LiHe⁴⁺ at a bond length of 1 in a trap: from a local energy fitted at a few configurations to a proof

An electron moves around two fixed nuclei on the z axis: A, of charge 3, at z = −0.5, and B, of charge 2, at z = 0.5. Its distances are a from A, b from B and r from the origin. A harmonic trap of frequency 15 is centred on the origin. E is the ground-state energy. In atomic units, without the constant Coulomb energy between A and B,
  H = −∇²/2 + V, with V = −3/a − 2/b + 225r²/2.
A large variational calculation gives E ≈ 12.3202 (computed). The task is to prove a lower bound without a basis set.

Use the prolate spheroidal coordinates λ = a + b and μ = a − b, and let p = λ² − μ², so that λ ≥ 1, −1 ≤ μ ≤ 1 and V = 225(−1 + λ² + μ²)/8 − 10λ/p + 2μ/p. The lowest state is unique and has no nodes, so it is a function of λ and μ. With Δ = ∇²,
  |∇λ|² = 4(λ² − 1)/p, |∇μ|² = 4(1 − μ²)/p, ∇λ·∇μ = 0, Δλ = 8λ/p, Δμ = −8μ/p.

The local energy of φ = exp(−S) is
  W = Hφ/φ = V + ΔS/2 − |∇S|²/2.
For any state ψ of this form, integration by parts gives ⟨ψ|H − W|ψ⟩ = ∫|∇ψ − ψ∇φ/φ|²/2 ≥ 0, so E ≥ inf W (Barta's inequality). Here S must be finite inside the region. It may have cusps, but no kink across a surface, which would add a delta function to W. It is easy to choose the coefficients that maximize the lowest W on a sample of configurations, but that proves nothing, since the optimum tends to push W down wherever it is not sampled. So minimize W numerically to find a counterexample, a simple configuration where W is lower, add it to the sample, and optimize again. The coefficients are rounded one at a time, optimizing the rest again. Rounding can lower W a little. The final bound is a round number just below inf W, and its gap to E comes from the printed numbers. Where W can diverge, the constraint is that its leading coefficient is not negative. Limits are for ε → 0⁺.

Take S = αλ + βμ + γ ln(0.3 + μ²) + δλ², for which
  W = 4δ(λ² − 1)/p + 225(−1 + λ² + μ²)/8 + 2(2α − 5)λ/p + 2(1 − 2β)μ/p + 8δλ²/p + 4γ(1 − μ²)/(p(0.3 + μ²)) − 8γμ²/(p(0.3 + μ²)) − 8γμ²(1 − μ²)/(p(0.3 + μ²)²) − 2(α + 2δλ)²(λ² − 1)/p − 2(1 − μ²)(β + 2γμ/(0.3 + μ²))²/p.
The last two terms of S were picked by scanning about 40 simple ones, with constants sized from the variational wave function. That scan already optimized S over all configurations, and proved E ≥ 10.48 with
  S = 0.64λ + 0.17μ + 0.4 ln(0.3 + μ²) + 1.77λ².
Here the coefficients are found again from a sample, and the known optimum's gap to E sets how finely to round, and when to stop.

Begin with a sample of typical configurations, drawn at random from the variational wave function and moved to the nearest points of a coarse grid:
  λ = 1.02, μ = 0 (in the midplane): W ≈ −8.6677 + 3.9216α + 12.816γ + 8.1553δ − (0.27868α + 0.56851δ)² − (1.3865β)²
  λ = 1.05, μ = 0 (in the midplane): W ≈ −6.641 + 3.8095α + 12.094γ + 8.3719δ − (0.43121α + 0.90554δ)² − (1.3469β)²
  λ = 1, μ = 0 (between A and B, in the midplane): W = −2β² + 4α + 40γ/3 + 8δ − 10
  λ = 1.3, μ = 0 (in the midplane): W ≈ 11.71 + 3.077α + 7.89γ + 9.633δ − (0.9036α + 2.349δ)² − (1.088β)²
  λ = 1.3, μ = −0.5 (0.40 from A): W ≈ 16.715 + 3.6111α + 1.3889β − 2.1809γ + 11.306δ − (0.97895α + 2.5453δ)² − (1.0206β − 1.8557γ)²

Round 1. The best coefficients for the sample are about δ = 4, γ = 2.3, β = 1.9 and α = −6.95, and the lowest W in it is then 17.63. That is above the computed E, so W must be lower somewhere else.
A counterexample is λ = 1/ε + 1, μ = 0 (far away, in the midplane), where
  ε²W → 225/8 − 8δ².
With these coefficients that is −100, so W → −∞. Add it to the sample.

Round 2. The best coefficients for the sample are about δ = 1.87, γ = 2, β = 1.9 and α = −1.75, and the lowest W in it is then 17.39. That is above the computed E, so W must be lower somewhere else.
A counterexample is λ = 1, μ = 1 − ε (at B), where
  εW → 2α − 2β − 40γ/13 + 4δ − 4.
With these coefficients that is −10, so W → −∞. Add it to the sample.

Round 3. The best coefficients for the sample are about δ = 0.38, γ = 0.81, β = 0.5 and α = 3, and the lowest W in it is then 14.55. That is above the computed E, so W must be lower somewhere else.
A counterexample is λ = 1, μ = 0.5 (between A and B, 0.25 from B), where
  W ≈ −4.97 + 5.33α − 2.67β − 4.19γ + 10.7δ − (1.41β + 2.57γ)².
With these coefficients that is 2.6. Add it to the sample.

Round 4. The best coefficients for the sample are about δ = −0.56, γ = 0.56, β = 0.15 and α = 5.48, and the lowest W in it is then 12.81. That is above the computed E, so W must be lower somewhere else.
A counterexample is λ = 1.12, μ = −1 (on the axis, 0.060 from A), where
  W ≈ −16.607 + 17.61α + 15.723β − 24.19γ + 43.447δ − (1.4142α + 3.1678δ)².
With these coefficients that is 8.67. Add it to the sample.

Round 5. The best coefficients for the sample are about δ = 0.013, γ = 0.53, β = 0.22 and α = 4.35, and the lowest W in it is then 12.73. That is above the computed E, so W must be lower somewhere else.
A counterexample is λ = 1.13, μ = 0.4 (0.37 from B), where
  W ≈ 2.887 + 4.047α − 1.433β − 0.501γ + 10.14δ − (0.7042α + 1.591δ)² − (1.226β + 2.133γ)².
With these coefficients that is 8.57. Add it to the sample.

Round 6. The best coefficients for the sample are about δ = 1.8, γ = 0.55, β = −0.24 and α = 0.14, and the lowest W in it is then 12.16.
A counterexample is λ = 1, μ = ε − 1 (at A), where
  εW → 2α + 2β − 40γ/13 + 4δ − 6.
With these coefficients that is −0.69, so W → −∞. Add it to the sample.

Round 7. The best coefficients for the sample are about δ = 1.7, γ = 0.49, β = −0.157 and α = 0.511, and the lowest W in it is then 12.05.
A counterexample is λ = 1, μ = −0.4 (between A and B, 0.30 from A), where
  W ≈ −8.357 + 4.762α + 1.905β − 0.6661γ + 9.524δ − (1.414β − 2.46γ)².
With these coefficients that is 7.60. Add it to the sample.

Round 8. The best coefficients for the sample are about δ = 1.1, γ = 0.36, β = 0.002 and α = 2.14, and the lowest W in it is then 11.29.
A counterexample is λ = 1.15, μ = −0.3 (0.43 from A), where
  W ≈ 1.784 + 3.732α + 0.9736β + 2.58γ + 9.631δ − (0.7234α + 1.664δ)² − (1.215β − 1.87γ)².
With these coefficients that is 9.43. Add it to the sample.

Round 9. The best coefficients for the sample are about δ = 1.87, γ = 0.37, β = 0.3 and α = 0.31, and the lowest W in it is then 10.94.
A counterexample is λ = 21, μ = 0 (in the midplane), where
  W = −880α²/441 − 3520αδ/21 − 2β²/441 − 3520δ² + 4α/21 + 40γ/1323 + 5288δ/441 + 259865/21.
With these coefficients that is −9.4. Add it to the sample.

Round 10. The best coefficients for the sample are about δ = 1.86, γ = 0.37, β = 0.3 and α = 0.33, and the lowest W in it is then 10.93.
A counterexample is λ = 6, μ = 1 (on the axis, 2.5 from B), where
  W = −2α² − 48αδ − 288δ² + 24α/35 − 4β/35 − 16γ/91 + 428δ/35 + 70759/70.
With these coefficients that is 7.67. Add it to the sample.

Round 11. The best coefficients for the sample are about δ = 1.85, γ = 0.37, β = 0.3 and α = 0.34, and the lowest W in it is then 10.91.
A counterexample is λ = 1, μ = 0.3 (between A and B, 0.35 from B), where
  W ≈ −7.798 + 4.396α − 1.319β + 3.494γ + 8.791δ − (1.414β + 2.176γ)².
With these coefficients that is 9.35. Add it to the sample.

Round 12. The best coefficients for the sample are about δ = 1.8, γ = 0.41, β = 0.28 and α = 0.72, and the lowest W in it is then 10.59.
A counterexample is λ = 2.4, μ = 1 (on the axis, 0.70 from B), where
  W ≈ 157.378 + 2.01681α − 0.840336β − 1.29282γ + 13.6807δ − (1.41421α + 6.78823δ)².
With these coefficients that is 7.47. Add it to the sample.

Round 13. The best coefficients for the sample are about δ = 1.77, γ = 0.41, β = 0.28 and α = 0.77, and the lowest W in it is then 10.55.
A counterexample is λ = 1.83, μ = 0.3 (0.77 from B), where
  W ≈ 63.163 + 2.2462α − 0.36822β + 0.97563γ + 11.104δ − (1.2006α + 4.3943δ)² − (0.74731β + 1.1497γ)².
With these coefficients that is 8.65. Add it to the sample.

Round 14. The best coefficients for the sample are about δ = 1.7, γ = 0.4, β = 0.29 and α = 0.91, and the lowest W in it is then 10.52.
A counterexample is λ = 1.4, μ = 0.3 (0.55 from B), where
  W ≈ 22.365 + 2.9947α − 0.64171β + 1.7003γ + 10.439δ − (1.0133α + 2.8372δ)² − (0.98654β + 1.5178γ)².
With these coefficients that is 9.52. Add it to the sample.

Round 15. The best coefficients for the sample are about δ = 1.8, γ = 0.39, β = 0.16 and α = 0.57, and the lowest W in it is then 10.51.
No configuration is much lower now. With S = 0.57λ + 0.16μ + 0.39 ln(0.3 + μ²) + 1.8λ², the inequality W ≥ 10.35, with its denominators cleared, was verified rigorously for all configurations by Bernstein subdivision. That proves E ≥ 10.35, which leaves a gap of 2.0 to the computed E. This bound is worse than the 10.48 that the scan had already proved. Without rounding, the lowest W in the sample could reach 10.52 (computed). So no coefficients can give more than about that, and the rest of the gap needs more terms.